Bottom of the lowest band, from local energies, in a hexagonal lattice with space group P6₃cm

A particle in the infinite continuum has H = −∇² + V, where

V = 2 C₁ + 3 C₂
C₁ = [sin(2x − y) − sin(x − 2y) − sin(x + y)] sin z
C₂ = [cos x + cos y + cos(x − y)] sin 2z

The coordinates are the phases bᵢ·r of the cell's reciprocal basis, so ∇² = ∂x² + ∂x∂y + ∂y² + 1.5∂z², with energies in units of ħ²b₁²/2m. Reciprocal vectors G = (h, j, l) have integer entries, and |G|² = h² + hj + j² + 1.5l². Bound the least energy E₀, which is measured from V's mean.

Bounds are rounded outwards (lower ones down, upper ones up). Percentages come from the printed numbers.

Term by term V ≥ −(2×3 + 3×3) = −15, and subdividing the cell proves V ≥ v = −9.01. To improve on E₀ ≥ −9.01, write H = (∇ + ∇S)†·(∇ + ∇S) + ε, with S real and periodic. Here ε = V + ∇²S − |∇S|² is the local energy of exp(−S). The first term is nonnegative and annihilates exp(−S), so min ε ≤ E₀ ≤ max ε (Barta).

Build S from C₁ and C₂. Each symmetrized wave C below has −∇²C = tC, so its coefficient in ∇Cᵢ·∇Cⱼ is that in CᵢCⱼ times (tᵢ + tⱼ − t)/2.

wave | t | size at most
C₁ | 4.5 | 3
C₂ | 7 | 3
C₃ = cos x + cos y + cos(x − y) | 1 | 3
C₄ = cos(2x − y) + cos(x − 2y) + cos(x + y) | 3 | 3
C₅ = cos 2x + cos 2y + cos(2x − 2y) | 4 | 3
C₆ = cos 2z | 6 | 1
C₇ = [sin(3x − 2y) + sin(3x − y) − sin(2x − 3y) − sin(2x + y) − sin(x − 3y) − sin(x + 2y)] cos z | 8.5 | 6
C₈ = cos 3x + cos 3y + cos(3x − 3y) | 9 | 3
C₉ = [cos(2x − y) + cos(x − 2y) + cos(x + y)] cos 2z | 9 | 3
C₁₀ = cos(4x − 2y) + cos(2x − 4y) + cos(2x + 2y) | 12 | 3
C₁₁ = [cos 3x + cos 3y + cos(3x − 3y)] cos 2z | 15 | 3
C₁₂ = [cos(4x − 2y) + cos(2x − 4y) + cos(2x + 2y)] cos 2z | 18 | 3
C₁₃ = [sin(3x − 2y) + sin(3x − y) − sin(2x − 3y) − sin(2x + y) − sin(x − 3y) − sin(x + 2y)] cos 3z | 20.5 | 6
C₁₄ = cos 4z | 24 | 1
C₁₅ = [cos x + cos y + cos(x − y)] cos 4z | 25 | 3
C₁₆ = [cos(2x − y) + cos(x − 2y) + cos(x + y)] cos 4z | 27 | 3
C₁₇ = [cos 2x + cos 2y + cos(2x − 2y)] cos 4z | 28 | 3

C₁² = 3/4 − (1/2) C₄ − (3/4) C₆ + (1/2) C₈ + (1/2) C₉ − (1/4) C₁₀ − (1/2) C₁₁ + (1/4) C₁₂, so |∇C₁|² = 27/8 − (3/2) C₄ − (9/8) C₆ + (3/8) C₁₀ + (3/2) C₁₁ − (9/8) C₁₂
C₁C₂ = (1/4) C₇ − (1/4) C₁₃, so ∇C₁·∇C₂ = (3/8) C₇ + (9/8) C₁₃
C₂² = 3/4 + (1/2) C₃ + (1/2) C₄ + (1/4) C₅ − (3/4) C₁₄ − (1/2) C₁₅ − (1/2) C₁₆ − (1/4) C₁₇, so |∇C₂|² = 21/4 + (13/4) C₃ + (11/4) C₄ + (5/4) C₅ + (15/4) C₁₄ + (11/4) C₁₅ + (13/4) C₁₆ + (7/4) C₁₇

For S = s₁C₁ + s₂C₂, ε has mean −3.375 s₁² − 5.25 s₂², and its terms include C₁ times 2 − 4.5 s₁ and C₂ times 3 − 7 s₂.

The coefficients 4/9 and 3/7 would make ∇²S cancel V. Tuned for a term-by-term estimate, S = 0.29 C₁ + 0.21 C₂ gives
ε = −0.5153625 + 0.695 C₁ + 1.53 C₂ − 0.143325 C₃ + 0.004875 C₄ − 0.055125 C₅ + 0.0946125 C₆ − 0.045675 C₇ − 0.0315375 C₁₀ − 0.12615 C₁₁ + 0.0946125 C₁₂ − 0.137025 C₁₃ − 0.165375 C₁₄ − 0.121275 C₁₅ − 0.143325 C₁₆ − 0.077175 C₁₇.
The waves add up to at most 10.424 in size, so E₀ ≥ −10.94, which is no better than v.

Tuned for the true minimum, S = 0.19 C₁ + 0.24 C₂ gives
ε = −0.4242375 + 1.145 C₁ + 1.32 C₂ − 0.1872 C₃ − 0.10425 C₄ − 0.072 C₅ + 0.0406125 C₆ − 0.0342 C₇ − 0.0135375 C₁₀ − 0.05415 C₁₁ + 0.0406125 C₁₂ − 0.1026 C₁₃ − 0.216 C₁₄ − 0.1584 C₁₅ − 0.1872 C₁₆ − 0.1008 C₁₇.
Subdivision proves −4.38 ≤ ε ≤ 4.0 everywhere.

Since min ε is concave in S, it can be maximized numerically, and then proved by subdivision. The listed waves join S in order of their terms' sizes in the last ε above. The shortfall is measured from the upper end of −2.096 ≤ E₀ ≤ −2.095, which Ritz's method and a Schur complement give in 532 fully symmetric functions (the ground state is positive, so it has that symmetry).

waves in S | rounded coefficients of C₁, C₂ | E₀ ≥ | relative shortfall | time
C₁ and C₂ | 0.19, 0.24 | −4.38 | 109% | 83 ms
+ C₃, C₁₃ | 0.27, 0.25 | −3.10 | 48% | 1.3 s
+ C₄, C₁₅, C₁₆ | 0.30, 0.30 | −2.84 | 36% | 0.6 s
+ C₅, C₇, C₁₁, C₁₄, C₁₇ | 0.27, 0.31 | −2.59 | 24% | 0.7 s
+ C₆, C₈, C₉, C₁₀, C₁₂ | 0.27, 0.32 | −2.55 | 22% | 0.8 s
+ 17 more from the previous row's ε | 0.30, 0.36 | −2.37 | 13% | 2.0 s

Add one wave to C₁ and C₂ and optimize again, for six of the 15 others. C₃ with a rounded coefficient of −0.43 gives E₀ ≥ −3.11 (removing 56% of the shortfall), C₄ with −0.13 gives −3.33 (46%), C₁₅ with −0.015 gives −3.83 (24%), C₁₆ with −0.015 gives −3.84 (24%) and C₁₇ with −0.014 gives −3.84 (24%). C₁₃ removes little or nothing.

Second-order perturbation theory gives −2²×(3/4)/4.5 − 3²×(3/4)/7 ≈ −1.631, which is provably too high, by about 22% of |E₀|.